Raising a lower bound a few operators at a time: one C=S bond and one lone pair of thioacetaldehyde with the three bonds at C2 each 16° out of plane

Thioacetaldehyde (C₂H₄S, SMILES CC=S, with its heavy atoms numbered from the left), with the three bonds at C2 each 16° out of plane. Bond lengths in Å: C2–S 1.61. We keep 6 electrons in 5 localized RHF/cc-pVDZ orbitals, and freeze the other 26. Filled in the mean field: 1 = σ(C2–S), 2 = π(C2–S), 3 = p(S). Empty: 4 = π*(C2–S), 5 = σ*(C2–S).

Let a_p and b_p remove an up and a down electron from orbital p, and E_pq = a_p†a_q + b_p†b_q. Then H = Σ h_pq E_pq + ½ Σ (pq|rs) (E_pq E_rs − δ_qr E_ps) is defined by these rounded integrals, with h_pq = h_qp and (pq|rs) = (qp|rs) = (rs|pq). Any others are set to zero. That can drop small repulsion integrals, apart from their mean field, which we add to h. With that and the rounding, this H is only a model of the active space. Energies are in millihartree.
h11 = −3193, h22 = −2387, h33 = −2316, h44 = −2112, h55 = −2087, h12 = 20, h13 = −8, h14 = 38, h15 = 28, h24 = 51, h25 = −38, h35 = −3, h45 = −44
(11|11) = 693, (11|22) = 458, (11|33) = 405, (11|44) = 457, (11|55) = 564, (22|22) = 407, (22|33) = 362, (22|44) = 404, (22|55) = 418, (33|33) = 467, (33|44) = 333, (33|55) = 392, (44|44) = 455, (44|55) = 437, (55|55) = 519
(12|12) = 54, (13|13) = 27, (14|14) = 21, (15|15) = 121, (23|23) = 17, (24|24) = 119, (25|25) = 24, (34|34) = 11, (35|35) = 23, (45|45) = 32
(11|13) = 3, (11|14) = −12, (11|15) = 55, (11|24) = 43, (11|25) = 14, (11|35) = 2, (22|12) = −3, (22|14) = 2, (22|15) = 7, (22|24) = 3, (22|25) = 11, (22|45) = 2, (33|12) = −10, (33|14) = −6, (33|15) = −62, (33|24) = −69, (33|25) = 7, (33|45) = 10, (44|12) = 9, (44|14) = 4, (44|15) = 56, (44|24) = 63, (44|25) = 4, (44|45) = −2, (55|13) = 2, (55|14) = −9, (55|15) = 44, (55|24) = 27, (55|25) = 7, (55|35) = 2
(12|14) = 13, (12|15) = 12, (12|24) = 17, (12|25) = −6, (12|45) = 33, (13|23) = −3, (13|35) = −21, (14|15) = 3, (14|24) = 8, (14|25) = 18, (14|45) = 12, (15|24) = 90, (15|45) = −11, (23|34) = −12, (23|35) = 2, (24|45) = −8

E₀ is the lowest energy of this finite-basis H for N↑ = 3 up and N↓ = 3 down electrons. Write u_p = a_p†a_p and d_p = b_p†b_p for the occupations. ⟨H⟩ is linear in the moments, the expectation values of normal-ordered products, which make up the reduced density matrices (RDMs). As H is real, we can take the state to be real, so that a product and its adjoint have the same moment. We also average every state over exchanging up and down, so that ⟨d1⟩ = ⟨u1⟩ and so on. Minimizing ⟨H⟩ over all values of the moments that meet a chosen set of necessary conditions is a semidefinite program, and gives a lower bound (the variational 2-RDM method, or bootstrap).

The N-representability conditions that we impose are:
- Sum rules: ⟨(N↑ − 3)X⟩ = ⟨(N↓ − 3)X⟩ = 0, where X is 1, a_p†a_q or b_p†b_q.
- Box bounds: a product of occupations has a moment between 0 and 1, and any other moment is within ±0.5.
- ⟨A†A⟩ ≥ 0 for each single operator A that is a product of one or two creators or annihilators.
- The square O†O has ⟨O†O⟩ ≥ 0 for every real combination O of the operators in a chosen basis, so that their moment matrix ⟨A†B⟩ is positive semidefinite. It has a block for each way of changing N↑ and N↓, up to exchanging them: a†a (with b†b and 1), a†b, aa, ba, a†a†, a†b†, a and a†. Complete blocks give the P (pair), Q (hole pair) and G (particle–hole) conditions.

This H is small enough to diagonalize, so we do that first. To make a trial state, we take the main kets of the exact lowest state, and optimize and round their amplitudes. This trial state, which we don't normalize, gives an upper bound. In its kets, pq creates the singlet pair a_p†b_q† + a_q†b_p†, and pp creates a_p†b_p†.
ψ = 200|11 22 33⟩ − 38|11 33 44⟩ − 11|22 33 55⟩ + 7|11 24 33⟩ − 7|15 24 33⟩ + 5|12 33 45⟩ − 4|11 33 55⟩ + 4|33 44 55⟩ − 3|11 22 44⟩ − 3|11 22 55⟩ + 3|12 33 44⟩ − 2|11 33 45⟩ − 2|14 22 33⟩ + 2|15 33 44⟩ − 2|22 33 44⟩ − |15 22 33⟩
Its energy is U ≈ −9568.163, and its correlation energy, counted from its first ket, is 47. The orbitals hold 1.98, 1.92, 2.00, 0.08 and 0.02 electrons. By the gap we mean U minus the lower bound, and by a gain or loss a rise or fall of the lower bound. We also solve with complete blocks beforehand, and use that bound and E₀ to judge our progress and decide when to stop.

We start with these operators in the basis:
Complete blocks: a†b, aa, ba
The bound is then −9791.7.

At each step we look for single operators or small groups that would rule out the current minimizer, and shortlist them, mainly by cheap estimates that use ψ. We try each candidate by solving again, and keep the one that raises the bound most per operator. Those that we show or work through are picked afterwards: the winner, and a sample that favours large gains and violations. Choices are made before rounding, and ties or very near ties are broken arbitrarily. Gains, losses and computed bounds follow from the rounded gaps, so a very small gain or loss shows as zero. Moments, matrix entries, weights and other diagnostics are each rounded from unrounded values, so they can disagree in the last digits, or show as zero when small. Numbers are computed in floating point unless they are called proved. Proved bounds are rounded outwards, and the windows between them come from the printed numbers, as do percentages. By the minimizer we mean the optimal moments, taken near their analytic centre if they aren't unique.

In tables, O combines the new operators, and perhaps some already in the basis, so that its square has a negative average at the minimizer.

Steps 1 to 4, showing only what we keep:
step | gap | add | O | ⟨O†O⟩ | in ψ | gain
1 | 223.5 | a1†a2†, a1†a4† | a1†a2† + a1†a4† | −0.65 | 0.009 | 55.8
2 | 167.7 | a4†a5† | a1†a2† − 0.4 a4†a5† | −0.090 | 0.13 | 16.2
3 | 151.5 | a2†a5† | a1†a2† − a2†a5† | −0.19 | 0.046 | 15.8
4 | 135.7 | a2†a4† | a1†a4† + a2†a4† | −0.40 | 0.009 | 10.4

The dual solution is a certificate: it writes ⟨H⟩ as the bound plus nonnegative terms, such as weighted squares. A term's slack is its value in ψ, so the slacks add up to the gap and show where the bound, or ψ, falls short. In a tight certificate, an operator's square can therefore have a large weight only if the operator nearly annihilates ψ. A certificate's split into squares isn't unique, so squares that we quote in different places can come from different splits.

Step 5. The gap is 125.3. We try 13 candidates, and show 6.
Slack in each block or other part of the certificate, leaving out any that rounds to zero: a†b 60, aa 13, ba 19, a†a† 33.
The off-diagonal moments that lower the minimizer's energy most, relative to ψ, are ⟨a1†a2†a5a4⟩ = 0.20 (0.03 in ψ; coefficient −288 in ⟨H⟩, counting every term with this moment), ⟨a1†b1†b5a5⟩ = −0.22 (−0.06 in ψ; coefficient 242 in ⟨H⟩) and ⟨a1†b2†b4a5⟩ = −0.17 (−0.06 in ψ; coefficient 360 in ⟨H⟩).
Gains from some candidates: a2†a4, a5†a1, b1†b5 and b4†b2 → 20.0; a1†a5† → 4.6; a2†a3† → 0.3; a1†b1† and a5†b5† → 8.6; a2†b2†, a2†b4†, a4†b2† and a4†b4† → 19.1; a2†b2† and a4†b4† → 8.7.
A larger group can help where its members can't. So when progress is slow, we may also add many of a block's operators at once, and repeatedly drop those that the certificate needs least. Of the groups along the way that are small enough for one step (never over 14) and keep over 15% of the gain that the pruning starts with, we take the one that gains most per operator. Blocks that are hardly violated or lack fewer than four operators are left out. A dash means that the operators added gain too little to be worth pruning, or that pruning left no such group.
block | lowest eigenvalue if complete | missing operators | gain from all | group left by pruning | its gain | per operator
a†a | −0.66 | 51 | 120.4 | a2†a4, a4†a2, a5†a1, b1†b5, b2†b4, b4†b2, d4 | 79.9 | 11.4
a†a† | −0.35 | 5 | 11.7 | – | – | –
a†b† | −0.16 | 25 | 43.2 | a1†b1†, a2†b2†, a4†b4†, a5†b5† | 21.6 | 5.4
We keep a2†a4, a4†a2, a5†a1, b1†b5, b2†b4, b4†b2 and d4.

If a square averages to −v at the minimizer, forcing it up to zero should raise the bound by about kv²/2, where k is its stiffness. A new operator often gains more than that, since it allows other squares too. One extra solve gives the stiffness of every square: 1/k = gᵀ(∇²Φ)⁻¹g, where g is the gradient of that average with respect to the independent moments, and Φ = −μ Σ log det is the interior-point solver's barrier, summed over the blocks and scalar inequalities, at the central path's point with μ = gap/200.

Step 6. The gap is 45.4. We try 30 candidates, and show 11.
Slack by part: single operators 1.2, a†a 12.2, a†b 15.4, aa 2.0, ba 8.8, a†a† 5.8.
(a) The minimizer has ⟨u2u4⟩ = 0.0875 (0.00 in ψ), ⟨a2†b2†b4a4⟩ = −0.244 (−0.18 in ψ; coefficient 238 in ⟨H⟩), ⟨u3a2†a4⟩ = 0.117 (0.03 in ψ; coefficient −228 in ⟨H⟩), ⟨u2⟩ = 0.89, ⟨u3⟩ = 0.90, ⟨u4⟩ = 0.1980, ⟨d3a2†a4⟩ = 0.116 and ⟨a2†b4†b2a4⟩ = −0.025. For O = b2†b4 + 0.4 a2†a4 + 0.3 a4†a2 − 0.2 d3,
⟨O†O⟩ = 1.16[⟨u4⟩ − ⟨u2u4⟩] + 0.09[⟨u2⟩ − ⟨u2u4⟩] + 0.04⟨u3⟩ + 0.8⟨a2†b4†b2a4⟩ + 0.6⟨a2†b2†b4a4⟩ − 0.4⟨u3a2†a4⟩ − 0.28⟨d3a2†a4⟩ = 0.2364 (diagonal) − 0.2457 (cross terms) = −0.0093, against 0.051 in ψ.
Adding d3 would give the enlarged matrix the lowest eigenvalue −0.065, whose eigenvector's square has stiffness 2200, which suggests a gain of 4.6. It gains 9.4.
(b) The minimizer has ⟨u3d3⟩ = 0.80 (1.00 in ψ), ⟨u2d2⟩ = 0.82 (0.95 in ψ), ⟨a2†b2†b3a3⟩ = −0.056 (0.00 in ψ; coefficient 34 in ⟨H⟩), ⟨u2⟩ = 0.889, ⟨u3⟩ = 0.899, ⟨u4d4⟩ = 0.12 and ⟨a3†b3†b4a4⟩ = −0.07. For O = a2†b2† + 0.9 a3†b3† + 0.4 a4†b4†,
⟨O†O⟩ = [1 − 2⟨u2⟩ + ⟨u2d2⟩] + 0.81[1 − 2⟨u3⟩ + ⟨u3d3⟩] + 0.16[1 − 2⟨u4⟩ + ⟨u4d4⟩] + 1.8⟨a2†b2†b3a3⟩ + 0.8⟨a2†b2†b4a4⟩ + 0.72⟨a3†b3†b4a4⟩ = 0.042 + 0.002 + 0.116 − 0.101 − 0.195 − 0.050 = −0.186, against 0.038 in ψ.
Adding a2†b2†, a3†b3† and a4†b4† would give eigenvalue −0.093 and stiffness 1800, so we expect 7.8. They gain 5.7.
Gains from other candidates: u1 → 2.0; a2†a1 → 0.8; a2†a3 → 0.1; u3 → 8.5; d2 → 1.1; b3†b2 → 0.0; a1†a3† → 0.4; a2†a3† → 0.3; a1†b1† and a5†b5† → 3.1.
We keep d3, which counts the down electrons in p(S).

Step 7. The gap is 36.0. We try 30 candidates, and show 9.
Off the diagonal, the energy is lowered most by ⟨a1†b1†b5a5⟩ = −0.12 (−0.06 in ψ; coefficient 242 in ⟨H⟩), ⟨a1†b2†b4a5⟩ = −0.09 (−0.06 in ψ; coefficient 360 in ⟨H⟩) and ⟨d1a2†a4⟩ = −0.03 (0.03 in ψ; coefficient 172 in ⟨H⟩).
The minimizer has ⟨u3d3⟩ = 0.872 (1.00 in ψ), ⟨u4⟩ = 0.127 (0.04 in ψ), ⟨a2†b4†b3a3⟩ = 0.035 (0.000 in ψ; coefficient −48 in ⟨H⟩), ⟨u2⟩ = 0.928, ⟨u3⟩ = 0.936 and ⟨u2d4⟩ = 0.056. For O = a2†b4† − a3†b3†,
⟨O†O⟩ = [1 − ⟨u2⟩ − ⟨u4⟩ + ⟨u2d4⟩] + [1 − 2⟨u3⟩ + ⟨u3d3⟩] − 2⟨a2†b4†b3a3⟩ = 0.001 + 0.000 − 0.070 = −0.069, against 0.0056 in ψ.
Adding a2†b4† and a3†b3† would give eigenvalue −0.035 and stiffness 7300, so we expect 4.5. They gain 2.9.
Other candidates:
add | lowest eigenvector of the enlarged matrix | eigenvalue −v | eigenvector's square in ψ | k | kv²/2 | gain
1 | 0.5 b1†b5 − 0.5 d3 + 0.4 b2†b4 + 0.4 + … | −0.037 | 0.0087 | 12000 | 8.2 | 11.5
u1 | 0.5 u1 − 0.5 d3 + 0.5 b1†b5 + 0.4 a2†a4 + … | −0.060 | 0.011 | 3900 | 7.0 | 12.8
d1 | 0.5 b2†b4 + 0.4 b1†b5 + 0.4 d1 − 0.4 d3 + … | −0.045 | 0.013 | 6100 | 6.2 | 11.6
d2 | 0.6 b1†b5 + 0.4 d2 − 0.4 d3 + 0.3 a2†a4 + … | −0.046 | 0.013 | 5600 | 5.9 | 9.9
a1†a3† | 0.7 a1†a3† − 0.6 a2†a4† + 0.4 a1†a4† − 0.09 a2†a5† + … | −0.21 | 0.002 | 26 | 0.6 | 0.4
a2†a3† | 0.7 a2†a3† − 0.6 a2†a4† − 0.4 a1†a4† − 0.2 a2†a5† + … | −0.18 | 0.001 | 10 | 0.2 | 0.3
a3†a4† | 0.7 a3†a4† + 0.7 a1†a2† − 0.2 a2†a5† + 0.1 a1†a4† + … | −0.078 | 0.0040 | 7.3 | <0.1 | 0.0
a3†b3†, a4†b2† | 0.7 a3†b3† − 0.7 a4†b2† | −0.035 | 0.0028 | 7300 | 4.5 | 2.9
We keep u1, which counts the up electrons in σ(C2–S).

Step 8. The gap is 23.23. We try 30 candidates, and show 9.
Off the diagonal, the energy is lowered most by ⟨a1†b1†b5a5⟩ = −0.10 (−0.06 in ψ; coefficient 242 in ⟨H⟩), ⟨a1†b2†b4a5⟩ = −0.085 (−0.058 in ψ; coefficient 360 in ⟨H⟩) and ⟨a1†a2†a5a4⟩ = 0.052 (0.034 in ψ; coefficient −288 in ⟨H⟩).
The minimizer has ⟨u2a3†a4⟩ = 0.115 (0.00 in ψ; coefficient 0 in ⟨H⟩), ⟨u3⟩ = 0.96, ⟨u4⟩ = 0.09, ⟨u2u3⟩ = 0.90, ⟨u2u4⟩ = 0.03 and ⟨a3†a4⟩ = −0.006. For O = a2†a3 + a2†a4,
⟨O†O⟩ = [⟨u3⟩ − ⟨u2u3⟩] + [⟨u4⟩ − ⟨u2u4⟩] + 2[⟨a3†a4⟩ − ⟨u2a3†a4⟩] = 0.060 + 0.060 − 0.242 = −0.122, against 0.083 in ψ.
Adding a2†a3 would give eigenvalue −0.086 and stiffness 21, so we expect 0.08. It gains 0.06. The new minimizer satisfies this square mainly by moving ⟨u2a3†a4⟩ from 0.11 to 0.01.
Other candidates:
add | eigenvector | −v | in ψ | k | kv²/2 | gain
a1†a5 | 0.7 b1†b5 + 0.6 a1†a5 − 0.2 d3 + 0.2 u1 + … | −0.017 | 0.0067 | 11000 | 1.6 | 3.13
a2†a5 | 0.7 a2†a5 + 0.5 d3 − 0.5 u1 − 0.08 b2†b4 + … | −0.027 | 0.0037 | 620 | 0.23 | 0.23
u3 | 0.7 b1†b5 − 0.4 u3 + 0.4 b2†b4 + 0.4 u1 + … | −0.011 | 0.0058 | 18000 | 1.1 | 3.14
a3†a4 | 0.7 a3†a4 + 0.5 u1 − 0.5 d3 + 0.08 a2†a4 + … | −0.062 | 0.0050 | 35 | 0.07 | 0.06
b1†b3, b1†b4 | 0.7 b1†b3 − 0.6 b1†b4 − 0.4 b1†b5 + 0.2 b2†b4 + … | −0.14 | 0.006 | 18 | 0.18 | 1.27
a1†a3† | 0.7 a1†a3† − 0.5 a2†a4† + 0.5 a1†a4† − 0.1 a2†a5† + … | −0.17 | 0.003 | 44 | 0.64 | 0.36
a2†a3† | 0.7 a2†a3† − 0.6 a2†a4† − 0.2 a2†a5† − 0.2 a1†a4† + … | −0.14 | 0.001 | 13 | 0.13 | 0.28
a2†b4†, a3†b3† | 0.7 a2†b4† − 0.7 a3†b3† | −0.024 | 0.0028 | 9200 | 2.6 | 1.56
We keep u3, which counts the up electrons in p(S).

Step 9. The gap is 20.09. We try 30 candidates, and show 7.
The minimizer has ⟨u1d1⟩ = 0.961 (0.985 in ψ) and ⟨a1†b1†b5a5⟩ = −0.09 (−0.06 in ψ; coefficient 242 in ⟨H⟩). For A = a1†b1† and B = a5†b5†,
⟨A†A⟩ = 1 − 2⟨u1⟩ + ⟨u1d1⟩ = 0
⟨A†B⟩ = ⟨a1†b1†b5a5⟩ = −0.093, ⟨B†B⟩ = 1 − 2⟨u5⟩ + ⟨u5d5⟩ = 0.97
So O = A + 0.1B has ⟨O†O⟩ = −0.0089, against 0.0020 in ψ.
Adding a1†b1† and a5†b5† would give eigenvalue −0.0089 and stiffness 42000, so we expect 1.7. They gain 0.96.
Other candidates:
add | eigenvector | −v | in ψ | k | kv²/2 | gain
a1†a5 | 0.7 b1†b5 + 0.6 a1†a5 − 0.2 a2†a4 − 0.2 b2†b4 + … | −0.012 | 0.0020 | 10000 | 0.72 | 1.46
d1 | 0.6 b1†b5 − 0.4 u3 + 0.4 d1 + 0.4 a2†a4 + … | −0.0025 | 0.0056 | 80000 | 0.25 | 0.79
b1†b3 | 0.7 b1†b3 − 0.7 b1†b5 − 0.2 d4 + 0.1 a2†a4 + … | −0.059 | 0.010 | 120 | 0.21 | 0.34
b2†b3 | 0.6 b2†b3 + 0.6 b1†b5 + 0.5 b2†b4 + 0.1 a4†a2 + … | −0.10 | 0.018 | 30 | 0.15 | 0.13
b5†b1 | 0.7 a2†a4 + 0.6 b2†b4 + 0.2 u1 + 0.08 b5†b1 + … | −0.0056 | 0.0040 | 27000 | 0.42 | 1.78
a1†a3† | 0.7 a1†a3† − 0.5 a2†a4† + 0.3 a1†a4† − 0.3 a2†a5† + … | −0.14 | 0.007 | 41 | 0.40 | 0.27
We keep b5†b1, which moves an electron from σ(C2–S) to σ*(C2–S).

Step 10. The gap is 18.31. We try 30 candidates.
Slack by part: single operators 0.7, a†a 3.3, a†b 8.6, aa 0.9, ba 4.3, a†a† 0.5.
Terms with most slack, taking at most one from each block: the square of b1†b5 + 0.63 a2†a4 + 0.34 b2†b4 + 0.29 u1 + … with weight 501 has 3.1; the square of a1†b5 − 0.98 a5†b5 + 0.72 a1†b4 + 0.44 a1†b1 + … with weight 154 has 3.0.
As a check, we then solve for each operator not yet in block a†a, with these gains: the constant → 0.72; a1†a2 → 0.45; a1†a3 → 0.00; a1†a4 → 0.14; a1†a5 → 2.71; a2†a1 → 0.64; u2 → 0.35; a2†a3 → 0.07; a2†a5 → 0.42; a3†a1 → 0.05; a3†a2 → 0.12; a3†a4 → 0.05; a3†a5 → 0.34; a4†a1 → 0.07; a4†a3 → 0.03; u4 → 0.05; a4†a5 → 0.35; a5†a2 → 0.15; a5†a3 → 0.04; a5†a4 → 0.16; u5 → 0.24; d1 → 0.64; b1†b2 → 0.62; b1†b3 → 0.38; b1†b4 → 0.57; b2†b1 → 0.25; d2 → 0.32; b2†b3 → 0.10; b2†b5 → 0.47; b3†b1 → 0.00; b3†b2 → 0.09; b3†b4 → 0.03; b3†b5 → 0.05; b4†b1 → 0.28; b4†b3 → 0.00; b4†b5 → 0.34; b5†b2 → 0.02; b5†b3 → 0.00; b5†b4 → 0.05; d5 → 0.41.
And for each not yet in block a†a†: a1†a3† → 0.28; a1†a5† → 1.13; a2†a3† → 0.26; a3†a4† → 0.01; a3†a5† → 0.05.
The best of these is also the best of our candidates. We keep a1†a5, which moves an electron from σ*(C2–S) to σ(C2–S). Since a1†a5 puts an electron into the nearly full σ(C2–S), it nearly annihilates ψ, and its square averages to only 0.0079 there. The new certificate has a1†a5 in the square of a1†a5 + 0.86 b1†b5 + 0.4 b2†b4 + 0.18 a4†a2 + …, with weight 270, and its cross terms with a1†a5 supply −97 of the coefficient −288 of ⟨a1†a2†a5a4⟩ in ⟨H⟩.

Step 11. The gap is 15.60. We try 30 candidates, and show 13.
(a) The minimizer has ⟨u1d1⟩ = 0.965 (0.985 in ψ) and ⟨a1†b1†b5a5⟩ = −0.10 (−0.06 in ψ; coefficient 242 in ⟨H⟩). For A = a1†b1† and B = a5†b5†,
⟨A†A⟩ = 1 − 2⟨u1⟩ + ⟨u1d1⟩ = 0
⟨A†B⟩ = ⟨a1†b1†b5a5⟩ = −0.097, ⟨B†B⟩ = 1 − 2⟨u5⟩ + ⟨u5d5⟩ = 0.97
So O = A + 0.1B has ⟨O†O⟩ = −0.010, against 0.0020 in ψ.
Adding a1†b1† and a5†b5† would give eigenvalue −0.010 and stiffness 49000, so we expect 2.5. They gain 1.20.
(b) The minimizer has ⟨u3a2†a5⟩ = −0.066 (0.00 in ψ; coefficient 20 in ⟨H⟩), ⟨u1a2†a5⟩ = 0.029 (0.000 in ψ; coefficient 8 in ⟨H⟩), ⟨u1⟩ = 0.98, ⟨u3⟩ = 0.98, ⟨u5⟩ = 0.02, ⟨u1u3⟩ = 0.96 and ⟨u2u5⟩ = 0.02. For O = a2†a5 − 0.6 u1 + 0.6 u3,
⟨O†O⟩ = [⟨u5⟩ − ⟨u2u5⟩] + 0.36⟨u1⟩ + 0.36⟨u3⟩ − 1.2⟨u1a2†a5⟩ + 1.2⟨u3a2†a5⟩ − 0.72⟨u1u3⟩ = 0.000 + 0.353 + 0.353 − 0.035 − 0.079 − 0.691 = −0.099, against 0.006 in ψ.
Adding a2†a5 would give eigenvalue −0.058 and stiffness 200, so we expect 0.34. It gains 0.95.
Gains from other candidates: a1†a2 → 0.88; a1†a4 → 0.46; a2†a3 → 0.11; b1†b2 → 0.76; b2†b1 → 0.59; b2†b1 and b3†b4 → 0.65; b3†b2 → 0.10; a1†a3† → 0.23; a1†a5† → 0.91; a2†a3† → 0.23; a2†b4† and a3†b3† → 1.11.
We keep a2†a5, which moves an electron from σ*(C2–S) to π(C2–S). Since a2†a5 takes an electron from the nearly empty σ*(C2–S), it nearly annihilates ψ, and its square averages to only 0.0027 there. The new certificate has a2†a5 in the square of b1†b5 + 0.75 a1†a5 − 0.26 a2†a5 − 0.18 b2†b4 + …, with weight 247.

Step 12. The gap is 14.65. We try 30 candidates, and show 10.
Off the diagonal, the energy is lowered most by ⟨a1†b1†b5a5⟩ = −0.10 (−0.06 in ψ; coefficient 242 in ⟨H⟩), ⟨a2†b2†b4a4⟩ = −0.205 (−0.181 in ψ; coefficient 238 in ⟨H⟩) and ⟨a1†b2†b5a4⟩ = −0.08 (−0.02 in ψ; coefficient 72 in ⟨H⟩).
The minimizer has ⟨u1d1⟩ = 0.966 (0.985 in ψ) and ⟨a1†b1†b5a5⟩ = −0.10 (−0.06 in ψ; coefficient 242 in ⟨H⟩). For A = a1†b1† and B = a5†b5†,
⟨A†A⟩ = 1 − 2⟨u1⟩ + ⟨u1d1⟩ = 0
⟨A†B⟩ = ⟨a1†b1†b5a5⟩ = −0.097, ⟨B†B⟩ = 1 − 2⟨u5⟩ + ⟨u5d5⟩ = 0.98
So O = A + 0.1B has ⟨O†O⟩ = −0.010, against 0.0020 in ψ.
Adding a1†b1† and a5†b5† would give eigenvalue −0.010 and stiffness 52000, so we expect 2.6. They gain 1.24.
Other candidates:
add | eigenvector | −v | in ψ | k | kv²/2 | gain
1 | 0.6 a2†a4 + 0.5 b2†b4 − 0.3 u3 + 0.4 + … | −0.0027 | 0.0022 | 95000 | 0.35 | 0.59
a1†a2 | 0.5 a2†a4 + 0.5 b2†b4 + 0.5 b1†b5 + 0.3 a1†a2 + … | −0.0016 | 0.0030 | 57000 | 0.07 | 0.24
a2†a3 | 0.6 a2†a4 + 0.6 a2†a3 + 0.4 a2†a5 + 0.1 b4†b2 + … | −0.10 | 0.021 | 25 | 0.13 | 0.21
a3†a1 | 0.7 a3†a1 − 0.5 a2†a5 + 0.5 a2†a4 + 0.09 b4†b2 + … | −0.13 | 0.003 | 4.5 | 0.04 | 0.03
a3†a5 | 0.7 a3†a5 + 0.5 u1 − 0.3 d3 − 0.2 u3 + … | −0.049 | 0.0036 | 490 | 0.59 | 0.43
d2 | 0.5 a2†a4 − 0.4 u1 + 0.4 d2 + 0.4 d4 + … | −0.0043 | 0.0027 | 25000 | 0.23 | 0.57
d5 | 0.6 b2†b4 + 0.4 u1 + 0.4 d5 − 0.4 d3 + … | −0.0042 | 0.0031 | 39000 | 0.34 | 0.65
a1†a3† | 0.7 a1†a3† + 0.6 a1†a4† − 0.4 a2†a4† + 0.09 a2†a5† + … | −0.12 | 0.002 | 32 | 0.23 | 0.26
a2†a3† | 0.7 a2†a3† − 0.6 a2†a4† − 0.3 a2†a5† + 0.2 a1†a2† + … | −0.12 | 0.001 | 15 | 0.11 | 0.29
We keep d5, which counts the down electrons in σ*(C2–S). The new certificate has d5 in the square of a1†a5 + 0.97 b2†b4 + 0.7 a2†a4 + 0.28 d5 + 0.22 b4†b2 + …, with weight 138, and its cross terms with d5 supply 90 of the coefficient 108 of ⟨u5a2†a4⟩ in ⟨H⟩.

Step 13. The gap is 14.00. We try 30 candidates, and show 7.
The minimizer has ⟨u2u5⟩ = 0.017 (0.007 in ψ) and ⟨a1†b2†b5a4⟩ = −0.07 (−0.02 in ψ; coefficient 72 in ⟨H⟩). For A = a2†a5, B = a2†a4, C = b4†b1 and D = b4†b2,
⟨A†A⟩ = ⟨u5⟩ − ⟨u2u5⟩ = 0.0030
⟨A†B⟩ = ⟨a4†a5⟩ − ⟨u2a4†a5⟩ = −0.0002, ⟨B†B⟩ = ⟨u4⟩ − ⟨u2u4⟩ = 0.054
⟨A†C⟩ = ⟨a1†b2†b5a4⟩ = −0.072, ⟨B†C⟩ = ⟨a1†b2†b4a4⟩ = −0.030, ⟨C†C⟩ = ⟨u1⟩ − ⟨u1u4⟩ = 0.92
⟨A†D⟩ = ⟨a2†b2†b5a4⟩ = −0.008, ⟨B†D⟩ = ⟨a2†b2†b4a4⟩ = −0.204, ⟨C†D⟩ = ⟨a1†a2⟩ − ⟨u4a1†a2⟩ = 0.00, ⟨D†D⟩ = ⟨u2⟩ − ⟨u2u4⟩ = 0.93
So O = A + 0.3B + 0.1C + 0.1D has ⟨O†O⟩ = −0.0038, against 0.0084 in ψ.
Adding b4†b1 would give eigenvalue −0.0050 and stiffness 24000, so we expect 0.30. It gains 0.42.
Other candidates:
add | eigenvector | −v | in ψ | k | kv²/2 | gain
a3†a2 | 0.7 a1†a5 + 0.7 a3†a2 + 0.1 b2†b4 + 0.1 a4†a2 + … | −0.10 | 0.004 | 10 | 0.05 | 0.02
d2 | 0.5 u1 − 0.4 d2 + 0.4 d5 − 0.3 d4 + … | −0.0062 | 0.0033 | 37000 | 0.71 | 1.10
b5†b4 | 0.6 b2†b4 + 0.4 a1†a5 + 0.3 u1 − 0.1 b5†b4 + … | −0.0010 | 0.0031 | 140000 | 0.07 | 0.26
a1†a3† | 0.7 a1†a3† + 0.6 a1†a4† − 0.4 a2†a4† + 0.09 a2†a5† + … | −0.12 | 0.002 | 34 | 0.24 | 0.25
a2†a3† | 0.7 a2†a3† − 0.6 a2†a4† − 0.3 a2†a5† − 0.2 a1†a4† + … | −0.12 | 0.002 | 13 | 0.09 | 0.26
a1†b1†, a5†b5† | a1†b1† + 0.1 a5†b5† | −0.0090 | 0.0017 | 54000 | 2.2 | 1.15
We keep d2, which counts the down electrons in π(C2–S). To see why d2 and u1 go together, note that d2|11 22 33⟩ = u1|11 22 33⟩. So this ket of ψ is annihilated by d2 − u1. Its square averages to 0.041 in ψ, against 1.0 for d2 alone. The new certificate has d2 in the square of u1 − 0.7 d3 − 0.65 d2 − 0.27 a2†a5 + …, with weight 117, and its cross terms with d2 supply 41 of the coefficient 44 of ⟨d2a2†a5⟩ in ⟨H⟩.

Steps 14 to 21, showing only what we keep:
step | gap | add | O | ⟨O†O⟩ | in ψ | gain
14 | 12.90 | a1†b1†, a2†b2†, a3†b3†, a4†b4† | a2†b2† + 0.9 a3†b3† + 0.7 a1†b1† + 0.3 a4†b4† | −0.094 | 0.013 | 2.42
15 | 10.48 | a5†b5† | a3†b3† + 0.9 a1†b1† + 0.1 a5†b5† | −0.015 | 0.0018 | 1.93
16 | 8.55 | u4 | d5 + 0.9 u1 − 0.9 u4 − 0.9 d2 | −0.017 | 0.013 | 0.73
17 | 7.82 | b1†b4 | b1†b4 + 0.7 b1†b5 + 0.6 b2†b4 + 0.2 a4†a2 + 0.1 a5†a1 | −0.0048 | 0.0060 | 0.45
18 | 7.37 | a1†a5† | a1†a5† + 0.9 a2†a4† | −0.0033 | 0.00032 | 0.43
19 | 6.94 | a1†a4 | a1†a4 + b1†b4 | −0.0050 | 0.0021 | 0.40
20 | 6.54 | a2†b4† | a3†b3† − 0.9 a2†b4† | −0.013 | 0.0046 | 0.34
21 | 6.20 | b4†b1 | a2†a5 + 0.9 b1†b4 + 0.7 a1†a4 + 0.07 b4†b1 + 0.03 d3 | −0.0023 | 0.0038 | 0.30

With 31 operators added, the bound is −9574.06 and the gap is 5.90. We stop here to keep the program small.

To judge what completing one block would gain, we can add up kv²/2 over the negative eigenvectors that it would have at the last minimizer:
block | lowest eigenvalue | Σ kv²/2 | gain
a†a | −0.15 | 0.51 | 3.68
a†a† | −0.10 | 0.19 | 0.49
a†b† | −0.0069 | 0.45 | 1.44
Completing every block, which gives all of P, Q and G, would leave a gap of 1.928. Adding the T1 and T2 conditions as well, ⟨O†O + OO†⟩ ≥ 0 for every cubic O, would leave 0.256.

To see which of the first 18 choices still matter, we take each out of the final basis in turn:
operators | gain when added | loss if removed now
a1†a2†, a1†a4† | 55.8 | 1.74
a4†a5† | 16.2 | 0.44
a2†a5† | 15.8 | 1.19
a2†a4† | 10.4 | 0.71
a2†a4, a4†a2, a5†a1, b1†b5, b2†b4, b4†b2, d4 | 79.9 | 76.1
d3 | 9.4 | 0.29
u1 | 12.8 | 1.50
u3 | 3.14 | 0.07
b5†b1 | 1.78 | 2.03
a1†a5 | 2.71 | 3.25
a2†a5 | 0.95 | 0.46
d5 | 0.65 | 0.95
d2 | 1.10 | 0.73
a1†b1†, a2†b2†, a3†b3†, a4†b4† | 2.42 | 4.78
a5†b5† | 1.93 | 1.68
u4 | 0.73 | 0.41
b1†b4 | 0.45 | 0.58
a1†a5† | 0.43 | 0.56

The sum-of-squares certificate for the conditions that we chose, rounded to rational numbers and verified in exact arithmetic, proves E₀ ≥ −9574.07. These are some of its main squares:
weight | operator | slack
462 | a1†a5 + 0.64 b1†b5 + 0.35 a2†a4 + 0.24 b2†b4 + … | 0.5
316 | a1†a4† + 0.42 a2†a5† + 0.22 a2†a4† + 0.04 a1†a2† + … | 0.4
101 | a2†b4 − 0.44 a4†b4 + 0.3 a3†b3 − 0.3 a2†b2 + … | 0.2
97 | a2†a4 + 0.66 b2†b4 + 0.47 b1†b4 − 0.38 d3 + … | 0.4
89 | b4a4 + 0.33 b4a2 + 0.33 b2a4 + 0.18 b2a2 + … | 0.1
74 | u1 + 0.96 d5 − 0.89 d2 − 0.55 a1†a4 + … | 0.8
Note that b4a4|11 33 44⟩ = b2a2|11 22 33⟩. These kets have amplitudes −38 and 200 in ψ, so they cancel in b4a4 + 0.19 b2a2. Its square averages to 0.0010 in ψ, against 0.036 for b4a4 alone.

With the trial state, we have proved −9574.07 ≤ E₀ ≤ −9568.16, a window of 5.91, or 13% of ψ's correlation energy. Our earlier diagonalization gave E₀ ≈ −9568.41, so the lower bound is off by 5.66 and the upper by 0.25.